Bazley against Temple for masses 2, 1 and ∞ and charges −1, −1 and 20

In the 3D continuum (ħ = 1), three particles with masses 2, 1 and ∞ and charges −1, −1 and 20 have
H = p₁²/4 + p₂²/2 + 1/r₁₂ − 20/r₁₃ − 20/r₂₃.
E is the bottom of the spectrum, with particle 3 fixed.

Final and intermediate bounds are rounded outwards (lower ones down, upper ones up). Gaps come from the printed bounds.

1. Bazley's projection. Without 1/r₁₂ the ground state is exp(−40r₁₃ − 20r₂₃), at −400 − 200 = −600, and the next level is 150 higher. That alone gives E ≥ −600. The bare ground state has ⟨r₁₂⟩ = 3/80 + 3/40 − (3·40² + 7·40·20 + 3·20²)/(2·60³) = 37/432, so by Cauchy–Schwarz 1/r₁₂ is at least 1/(37/432) times its projector. That lifts this one state and leaves the next level where it is.
E ≥ −600 + min(1/(37/432), 150) = −21768/37 ≥ −588.33. It also shows that H's second level is at least −450.

2. Unscreened exponents. For ψ = exp(−40r₁₃ − 20r₂₃),
Hψ/ψ = −600 + 1/r₁₂.
1/r₁₃ has mean and standard deviation 40, and 1/r₂₃ has 20, independently. Particle 2's cloud has the potential 1/r − (20 + 1/r)e^(−40r), and ⟨1/r₁₂²⟩ = ∫k dk/((1 + k²/6400)(1 + k²/1600))².
⟨1/r₁₂⟩ = 40·20·(40² + 3·40·20 + 20²)/60³ ≈ 16.2963
⟨1/r₁₂²⟩ = 2·800²·2000/1200² − 8·800⁴·ln(40/20)/1200³ ≈ 463.365, so Var(1/r₁₂) ≈ 197.80
⟨1/(r₁₂r₁₃)⟩ = 40²·20·80/60² ≈ 711.111, so their covariance is about 59.259
⟨1/(r₁₂r₂₃)⟩ = 20²·40·100/60² ≈ 444.444, so their covariance is about 118.52
H's mean is −600 + 16.2963, between −583.71 and −583.70, so E ≤ −583.70. Its variance, about 197.80, is at most 197.8.
Temple's inequality, mean − variance/(second level − mean), gives E ≥ −583.71 − 197.8/(583.70 − 450) ≥ −585.19.

3. Screened exponents. For ψ = exp(−40r₁₃ − 19.4r₂₃),
Hψ/ψ = −588.18 − 0.6/r₂₃ + 1/r₁₂.
1/r₁₃ has mean and standard deviation 40, and 1/r₂₃ has 19.4, independently.
⟨1/r₁₂⟩ = 40·19.4·(40² + 3·40·19.4 + 19.4²)/59.4³ ≈ 15.93716
⟨1/r₁₂²⟩ = 2·776²·1976.36/1223.64² − 8·776⁴·ln(40/19.4)/1223.64³ ≈ 443.9696, so Var(1/r₁₂) ≈ 189.98
⟨1/(r₁₂r₁₃)⟩ = 40²·19.4·78.8/59.4² ≈ 693.2263, so their covariance is about 55.740
⟨1/(r₁₂r₂₃)⟩ = 19.4²·40·99.4/59.4² ≈ 424.1085, so their covariance is about 114.93
H's mean is −588.18 − 0.6·19.4 + 15.93716, between −583.89 and −583.88, so E ≤ −583.88. Its variance, about (0.6·19.4)² + 189.98 − 1.2·114.93, is at most 187.6.
Temple's inequality gives E ≥ −583.89 − 187.6/(583.88 − 450) ≥ −585.30.

4. Retuned exponents, aimed at Temple's bound. For ψ = exp(−40r₁₃ − 19.7r₂₃),
Hψ/ψ = −594.045 − 0.3/r₂₃ + 1/r₁₂.
1/r₁₃ has mean and standard deviation 40, and 1/r₂₃ has 19.7, independently.
⟨1/r₁₂⟩ = 40·19.7·(40² + 3·40·19.7 + 19.7²)/59.7³ ≈ 16.11763
⟨1/r₁₂²⟩ = 2·788²·1988.09/1211.91² − 8·788⁴·ln(40/19.7)/1211.91³ ≈ 453.6646, so Var(1/r₁₂) ≈ 193.89
⟨1/(r₁₂r₁₃)⟩ = 40²·19.7·79.4/59.7² ≈ 702.1955, so their covariance is about 57.490
⟨1/(r₁₂r₂₃)⟩ = 19.7²·40·99.7/59.7² ≈ 434.2491, so their covariance is about 116.73
H's mean is −594.045 − 0.3·19.7 + 16.11763, between −583.84 and −583.83, so E ≤ −583.83. Its variance, about (0.3·19.7)² + 193.89 − 0.6·116.73, is at most 158.8.
Temple's inequality gives E ≥ −583.84 − 158.8/(583.83 − 450) ≥ −585.03.

Result: −585.03 ≤ E ≤ −583.88. Relative to the trial state's total binding, 583.88, the gaps are 2.8% (no repulsion), 0.76% (Bazley), 0.22% (Temple, unscreened exponents), 0.24% (Temple, screened exponents) and 0.20% (Temple, retuned exponents). A large basis gives −583.95 (uncertified), 1.08 above the lower bound and 0.07 below the upper. By Eckart's inequality, the ground state's weight in exp(−40r₁₃ − 19.4r₂₃) is at least (583.88 − 450)/(585.03 − 450) ≥ 0.9914.

Second case. Three particles with masses 2, 1 and ∞ and charges −1/2, −1 and 20 have
H = p₁²/4 + p₂²/2 + 1/(2r₁₂) − 10/r₁₃ − 20/r₂₃.

1. Bazley's projection. Without 1/(2r₁₂) the ground state is exp(−20r₁₃ − 20r₂₃), at −100 − 200 = −300, and the next level is 75 higher. That alone gives E ≥ −300. The bare ground state has ⟨r₁₂⟩ = 35/(16·20) = 7/64, so by Cauchy–Schwarz 1/(2r₁₂) is at least (1/2)/(7/64) times its projector.
E ≥ −300 + min((1/2)/(7/64), 75) = −2068/7 ≥ −295.429. It also shows that H's second level is at least −225.

2. Unscreened exponents. For ψ = exp(−20r₁₃ − 20r₂₃),
Hψ/ψ = −300 + 1/(2r₁₂).
1/r₁₃ has mean and standard deviation 20, and 1/r₂₃ has 20, independently.
⟨1/r₁₂⟩ = 5·20/8 = 12.5
⟨1/r₁₂²⟩ = 2·20²/3 ≈ 266.667, so Var(1/r₁₂) ≈ 110.42
⟨1/(r₁₂r₁₃)⟩ = ⟨1/(r₁₂r₂₃)⟩ = 3·20²/4 = 300, so each covariance is about 50
H's mean is −300 + (1/2)·12.5, or −293.75, so E ≤ −293.75. Its variance, about (1/4)·110.42, is at most 27.61.
Temple's inequality, mean − variance/(second level − mean), gives E ≥ −293.75 − 27.61/(293.75 − 225) ≥ −294.152.

3. Screened exponents. For ψ = exp(−19.7r₁₃ − 20r₂₃),
Hψ/ψ = −297.0225 − 0.15/r₁₃ + 1/(2r₁₂).
1/r₁₃ has mean and standard deviation 19.7, and 1/r₂₃ has 20, independently.
⟨1/r₁₂⟩ = 19.7·20·(19.7² + 3·19.7·20 + 20²)/39.7³ ≈ 12.40540
⟨1/r₁₂²⟩ = 2·394²·788.09/11.91² − 8·394⁴·ln(20/19.7)/11.91³ ≈ 262.6487, so Var(1/r₁₂) ≈ 108.75
⟨1/(r₁₂r₁₃)⟩ = 19.7²·20·59.7/39.7² ≈ 294.0057, so their covariance is about 49.619
⟨1/(r₁₂r₂₃)⟩ = 20²·19.7·59.4/39.7² ≈ 296.9830, so their covariance is about 48.875
H's mean is −297.0225 − 0.15·19.7 + (1/2)·12.40540, between −293.775 and −293.774, so E ≤ −293.774. Its variance, about (0.15·19.7)² + (1/4)·108.75 − 0.15·49.619, is at most 28.48.
Temple's inequality gives E ≥ −293.775 − 28.48/(293.774 − 225) ≥ −294.190.

4. Retuned exponents, aimed at Temple's bound. For ψ = exp(−19.9r₁₃ − 19.9r₂₃),
Hψ/ψ = −297.0075 − 0.05/r₁₃ − 0.1/r₂₃ + 1/(2r₁₂).
1/r₁₃ has mean and standard deviation 19.9, and 1/r₂₃ has 19.9, independently.
⟨1/r₁₂⟩ = 5·19.9/8 = 12.4375
⟨1/r₁₂²⟩ = 2·19.9²/3 ≈ 264.0067, so Var(1/r₁₂) ≈ 109.32
⟨1/(r₁₂r₁₃)⟩ = ⟨1/(r₁₂r₂₃)⟩ = 3·19.9²/4 = 297.0075, so each covariance is about 49.501
H's mean is −297.0075 − 0.05·19.9 − 0.1·19.9 + (1/2)·12.4375, between −293.774 and −293.773, so E ≤ −293.773. Its variance, about (0.05·19.9)² + (0.1·19.9)² + (1/4)·109.32 − 0.05·49.501 − 0.1·49.501, is at most 24.86.
Temple's inequality gives E ≥ −293.774 − 24.86/(293.773 − 225) ≥ −294.136.

Result: −294.136 ≤ E ≤ −293.774. Relative to the trial state's total binding, 293.774, the gaps are 2.1% (no repulsion), 0.56% (Bazley), 0.13% (Temple, unscreened exponents), 0.14% (Temple, screened exponents) and 0.12% (Temple, retuned exponents). A large basis gives −293.807 (uncertified). By Eckart's inequality, the ground state's weight in exp(−19.7r₁₃ − 20r₂₃) is at least (293.774 − 225)/(294.136 − 225) ≥ 0.9947.

Third case. Three particles with masses 2, 1 and ∞ and charges −3/4, −1 and 20 have
H = p₁²/4 + p₂²/2 + 3/(4r₁₂) − 15/r₁₃ − 20/r₂₃.

1. Bazley's projection. Without 3/(4r₁₂) the ground state is exp(−30r₁₃ − 20r₂₃), at −225 − 200 = −425, and the next level is 150 higher. That alone gives E ≥ −425. The bare ground state has ⟨r₁₂⟩ = 3/60 + 3/40 − (3·30² + 7·30·20 + 3·20²)/(2·50³) = 0.0926, so by Cauchy–Schwarz 3/(4r₁₂) is at least (3/4)/0.0926 times its projector.
E ≥ −425 + min((3/4)/0.0926, 150) ≥ −416.91. It also shows that H's second level is at least −275.

2. Unscreened exponents. For ψ = exp(−30r₁₃ − 20r₂₃),
Hψ/ψ = −425 + 3/(4r₁₂).
1/r₁₃ has mean and standard deviation 30, and 1/r₂₃ has 20, independently. Particle 2's cloud has the potential 1/r − (20 + 1/r)e^(−40r), and ⟨1/r₁₂²⟩ = ∫k dk/((1 + k²/3600)(1 + k²/1600))².
⟨1/r₁₂⟩ = 30·20·(30² + 3·30·20 + 20²)/50³ = 14.88
⟨1/r₁₂²⟩ = 2·600²·1300/500² − 8·600⁴·ln(30/20)/500³ ≈ 380.910, so Var(1/r₁₂) ≈ 159.50
⟨1/(r₁₂r₁₃)⟩ = 30²·20·70/50² = 504, so their covariance is about 57.6
⟨1/(r₁₂r₂₃)⟩ = 20²·30·80/50² = 384, so their covariance is about 86.4
H's mean is −425 + (3/4)·14.88, or −413.84, so E ≤ −413.84. Its variance, about (9/16)·159.50, is at most 89.72.
Temple's inequality, mean − variance/(second level − mean), gives E ≥ −413.84 − 89.72/(413.84 − 275) ≥ −414.49.

3. Screened exponents. For ψ = exp(−29.7r₁₃ − 19.6r₂₃),
Hψ/ψ = −412.6025 − 0.15/r₁₃ − 0.4/r₂₃ + 3/(4r₁₂).
1/r₁₃ has mean and standard deviation 29.7, and 1/r₂₃ has 19.6, independently.
⟨1/r₁₂⟩ = 29.7·19.6·(29.7² + 3·29.7·19.6 + 19.6²)/49.3³ ≈ 14.635740
⟨1/r₁₂²⟩ = 2·582.12²·1266.25/497.93² − 8·582.12⁴·ln(29.7/19.6)/497.93³ ≈ 368.65204, so Var(1/r₁₂) ≈ 154.45
⟨1/(r₁₂r₁₃)⟩ = 29.7²·19.6·68.9/49.3² ≈ 490.11089, so their covariance is about 55.429
⟨1/(r₁₂r₂₃)⟩ = 19.6²·29.7·79/49.3² ≈ 370.85304, so their covariance is about 83.993
H's mean is −412.6025 − 0.15·29.7 − 0.4·19.6 + (3/4)·14.635740, between −413.93 and −413.92, so E ≤ −413.92. Its variance, about (0.15·29.7)² + (0.4·19.6)² + (9/16)·154.45 − 0.225·55.429 − 0.6·83.993, is at most 105.4.
Temple's inequality gives E ≥ −413.93 − 105.4/(413.92 − 275) ≥ −414.69.

4. Retuned exponents, aimed at Temple's bound. For ψ = exp(−30r₁₃ − 19.9r₂₃),
Hψ/ψ = −423.005 − 0.1/r₂₃ + 3/(4r₁₂).
1/r₁₃ has mean and standard deviation 30, and 1/r₂₃ has 19.9, independently.
⟨1/r₁₂⟩ = 30·19.9·(30² + 3·30·19.9 + 19.9²)/49.9³ ≈ 14.83238
⟨1/r₁₂²⟩ = 2·597²·1296.01/503.99² − 8·597⁴·ln(30/19.9)/503.99³ ≈ 378.5489, so Var(1/r₁₂) ≈ 158.55
⟨1/(r₁₂r₁₃)⟩ = 30²·19.9·69.8/49.9² ≈ 502.0534, so their covariance is about 57.082
⟨1/(r₁₂r₂₃)⟩ = 19.9²·30·79.9/49.9² ≈ 381.2177, so their covariance is about 86.053
H's mean is −423.005 − 0.1·19.9 + (3/4)·14.83238, between −413.88 and −413.87, so E ≤ −413.87. Its variance, about (0.1·19.9)² + (9/16)·158.55 − 0.15·86.053, is at most 80.24.
Temple's inequality gives E ≥ −413.88 − 80.24/(413.87 − 275) ≥ −414.46.

Result: −414.46 ≤ E ≤ −413.92. Relative to the trial state's total binding, 413.92, the gaps are 2.7% (no repulsion), 0.72% (Bazley), 0.14% (Temple, unscreened exponents), 0.19% (Temple, screened exponents) and 0.13% (Temple, retuned exponents). A large basis gives −413.96 (uncertified). By Eckart's inequality, the ground state's weight in exp(−29.7r₁₃ − 19.6r₂₃) is at least (413.92 − 275)/(414.46 − 275) ≥ 0.9961.